Stark shift of carbamoyl chloride at 20 kV/cm

Treat carbamoyl chloride (SMILES NC(=O)Cl) as a rigid rotor with principal axes a, b and c, ignoring nuclear spin. Its calculated dipole (B3LYP/def2-SVPD) is 1.17 D along the a axis and 3.7 D along the b axis. With no angular momentum about the field, a state is a function of the field's direction n = (x, y, z) in the frame (a, b, c). In GHz, with its rounded rotational constants, a coupling of 0.5034 per D·kV/cm and L = −i n×∇ on the unit sphere,

H = 11.3 L_x² + 5.01 L_y² + 3.47 L_z² − 11.8x − 37.3y.

Bound its lowest eigenvalue E, and how well 20 kV/cm orients the dipole. All claims are about this model, not about experiment.

Bounds, including derived ones and any figure marked "at least", are rounded outwards (lower ones down, upper ones up), and the field term's minimum is rounded down. Gaps and percentages come from the printed bounds.

The field term alone gives E ≥ −39.1220. To use the kinetic energy, take Barta's bound E ≥ min Hψ/ψ with ψ = exp(k·n). The linear part of this local energy is (8.48k_x − 11.8)x + (14.77k_y − 37.3)y, when k_z = 0, and the rest is −11.3(n×k)_x² − 5.01(n×k)_y² − 3.47(n×k)_z². Cancelling the linear part, with k ≈ (1.39, 2.53, 0), proves E ≥ −81.8, worse than before. The better choice k = (0.5, 1.1, 0) has

Hψ/ψ ≈ −7.56x − 21.053y − 4.199x² + 3.817xy − 0.868y² − 14.926z².

Add 14.93(x² + y² + z² − 1), which is zero, and complete the squares:

10.73(x + 0.1778y − 0.3522)² + 13.72(y − 0.7181)² + 0.0045z² − 23.338.

Done in exact fractions, this gives E ≥ −23.34.

From above, k = (0.6, 1.5, 0) has |⟨n⟩| = coth 2|k| − 1/(2|k|) = 0.693635, with |k| = 1.61555, and energy (0.693635/1.61555)(4.24·0.6² + 7.385·1.5² − 11.8·0.6 − 37.3·1.5). Hence E ≤ −19.27.

For a convergent ladder, keep the spherical harmonics up to J, and within the rest replace the field term by its minimum, about −39.1220. That lowers H and leaves only shell J + 1 coupled; higher shells lie above 3.47(J + 2)(J + 3) − 39.1220. At J = 0 the coupled levels solve E = −11.8²/[3(−30.64 − E)] − 37.3²/[3(−24.35 − E)], the rest of shell 1 lies at −22.81, and the bound is the least of all these.

J | lower | Ritz (upper) | gap/|E| | time
0 | −39 | 0 | 199% | 6 ms
1 | −25.2 | −16.6 | 44% | 5 ms
2 | −19.85 | −19.31 | 2.8% | 5 ms
3 | −19.574 | −19.557 | 0.087% | 7 ms
4 | −19.56812 | −19.56778 | 0.0017% | 7 ms
5 | −19.568028 | −19.568024 | 2.0×10⁻⁵% | 8 ms
6 | −19.568028 | −19.568027 | 5.1×10⁻⁶% | 10 ms

So the exponentials miss E by 19% from below and 1.5% from above, and the ladder passes them at J = 2 and J = 2. Second-order perturbation theory, −(11.8²/8.48 + 37.3²/14.77)/3 = −36.9, is too low by at least 17. Harmonic libration about the field, with quanta 16.48 and 28.97, gives half their sum less 39.1220, or −16.4, too high by at least 3.1. Taken alone, the dipole along a gives [−4.1084, −4.1083] and the dipole along b gives [−17.931, −17.930]; their sum is too low by at least 2.4.

E is concave in the field, and its slope against the relative field is −√(11.8² + 37.3²)⟨cos⟩, for the angle between dipole and field. At 19.8 and 20.2 kV/cm it is at least −19.29316 and −19.84352, against at most −19.56802 midway. So (−19.29316 + 19.56802)/0.01 ≤ √(11.8² + 37.3²)⟨cos⟩ ≤ (−19.56802 + 19.84352)/0.01, and for carbamoyl chloride ⟨cos⟩ lies in [0.7025, 0.7043]. The last Ritz state has ⟨n⟩ = (0.269, 0.653, 0), uncertified, for a dipole along (0.302, 0.953, 0). The next eigenvalue of this H, 8.48 above E without a field, lies in [−2.748852, −2.748850] by the last row's matrices, which is 16.8191 to 16.8192 above it.

Gaps and ratios use the printed bounds unless stated. Intermediate decimals and uncertified values are each rounded from full precision. The comparisons with E use the table's best bounds, which are tighter than the worked exponentials'.